Zero-point energy of ²⁸Si³⁵Cl from local energies

The ²Π state of ²⁸Si³⁵Cl, not rotating and with electron spin ignored, is modelled in cm⁻¹ on the whole line by

H = −2.44 d²/dx² + V, V = 29500y² + 100y³ + 3200y⁴, y = 1 − e⁻ˣ < 1.

Here x = 1.5(r − 2.073) for a bond length r in Å, and the reduced mass 15.542 u gives the kinetic coefficient K = 2.44. V was fitted to CCSD(T)/def2-TZVPP energies from 1.85 to 2.45 Å (rms error 3 cm⁻¹ about its unrounded minimum) and made to keep a single well outside that range; the rounded numbers define H.

Enclose the lowest eigenvalue E₀, and test the spectroscopic formulas for ²⁸Si³⁵Cl against it. All claims are about this model, not about experiment.

Bounds, including any figure marked "at least", are rounded outwards (lower ones down, upper ones up). Slacks and percentages come from the printed numbers.

Expanding, V = 29500(x² − 0.9966x³ + 0.6867x⁴ + …). Perturbation theory then gives levels Y₀₀ + ωₑ(v + ½) − ωₑxₑ(v + ½)², with ωₑ = 2√(2.44·29500) = 536.581774, ωₑxₑ = 2.030629 and Dunham's constant Y₀₀ = 0.098214.

A Morse curve D(y − η)² has levels (2v + 1)√(KD)(1 − η) − K(v + ½)². With D = 29530 and η = −8×10⁻⁶, V minus that curve is about −1.89×10⁻⁶ − 0.4725y − 30y² + 100y³ + 3200y⁴, which is at least −0.075 (lowest at y = −0.078). So

E₀ ≥ √(2.44·29530)·1.000008 − 2.44/4 − 0.075 ≥ 267.74.

For A = d/dx + W(y), H = K A†A + U with U = V − KW² + K(1 − y)dW/dy, so E₀ ≥ min U. A linear W repeats the Morse comparison. A term wy² in W would cancel the 100y³ at w ≈ 0.186, and keeps U bounded below for |w| < √(3200/2.44) = 36.2. Take

W = −0.4983 + 110.01y + 0.19y²,
U ≈ 267.819 + 0.01456y − 29.83y² − 2.001y³ + 3200y⁴.

U has minima 267.749 at y = −0.068 and 267.749 at y = 0.068, so E₀ ≥ 267.74. That is no real gain over the Morse bound. It is still 0.14 under the best upper bound below, 267.8805105. In an uncertified grid solution the discarded K⟨A†A⟩ accounts for 0.00018 cm⁻¹, and the rest is the mean of U above the bound.

From above, take φ = exp(−109.6x − 110.1e⁻ˣ). Integrating by parts, 220.2⟨yⁿ⁺¹⟩ = (1 − n)⟨yⁿ⟩ + n⟨yⁿ⁻¹⟩, so ⟨y⟩ = 0.004541, ⟨y²⟩ = 0.004541326067, ⟨y³⟩ = 2.0624×10⁻⁵ and ⟨y⁴⟩ = 6.168361×10⁻⁵. The kinetic energy is 2.44·109.6/2, and

E₀ ≤ ⟨H⟩ ≈ 133.7120000 + 133.9691190 + 0.0020624 + 0.1973876, at most 267.880569.

The local energy Hφ/φ ≈ 268.034 − 77.7y² + 100y³ + 3200y⁴ has variance σ² = 0.11204. Also V ≥ 29600y² − 2, which puts E₁ above 798.7. Temple's inequality, E₀ ≥ ⟨H⟩ − σ²/(E₁ − ⟨H⟩), then lowers ⟨H⟩ by 0.11204/(798.7 − 267.880569) ≈ 0.0002111, to E₀ ≥ 267.880357.

Now multiply φ by a polynomial F(y). Any positive ψ gives Barta's bound E₀ ≥ min Hψ/ψ, which is the factorization with W = −ψ′/ψ; a linear program chooses F for it. Temple's bound uses the F of lowest energy (Ritz's). Each slack is the distance below 267.8805105, relative to the anharmonic shift |E₀ − ωₑ/2| = 0.410.

degree ≤ | Barta | slack | Temple | slack | Ritz (upper) | time
0 | 267.40 | 117% | 267.880357 | 0.037% | 267.880569 | 200 ms
2 | 267.74 | 34% | 267.88036 | 0.037% | 267.880560 | 400 ms
4 | barely better | – | 267.8805068 | 0.00090% | 267.8805114 | 700 ms
6 | 267.8758 | 1.1% | 267.8805104 | 2.4×10⁻⁵% | 267.8805105 | 800 ms
8 | 267.88036 | 0.037% | 267.8805104 | 2.4×10⁻⁵% | 267.8805105 | 1.4 s

Barta's certificate for degree ≤ 6 is F = 1 − 0.001181y + 0.03237y² − 0.024y³ − 1.517y⁴ − 1.01y⁵ + 1.52y⁶. Its local energy dips to 267.87634 at y = −0.133, 267.87584 at y = −0.011 and 267.87584 at y = 0.102, while φ has an rms width of 0.067 in y. Sturm's theorem shows that neither F nor (H − 267.8758)(Fφ)/φ has a root with y ≤ 1.

Barta's bound passes Temple's for φ alone at degree 8. For ²⁸Si³⁵Cl the best enclosure is 267.8805104 ≤ E₀ ≤ 267.8805105 cm⁻¹. Hence ωₑ/2 = 268.291 is too high by at least 0.41, ωₑ/2 − ωₑxₑ/4 = 267.7832 is too low by at least 0.097 and ωₑ/2 − ωₑxₑ/4 + Y₀₀ = 267.881444 is too high by at least 0.00093.

Gaps and ratios use the printed bounds unless stated. Intermediate decimals and uncertified values are each rounded from full precision. The final lower bound is the table's at degree 6, and the worked certificates are lower rungs.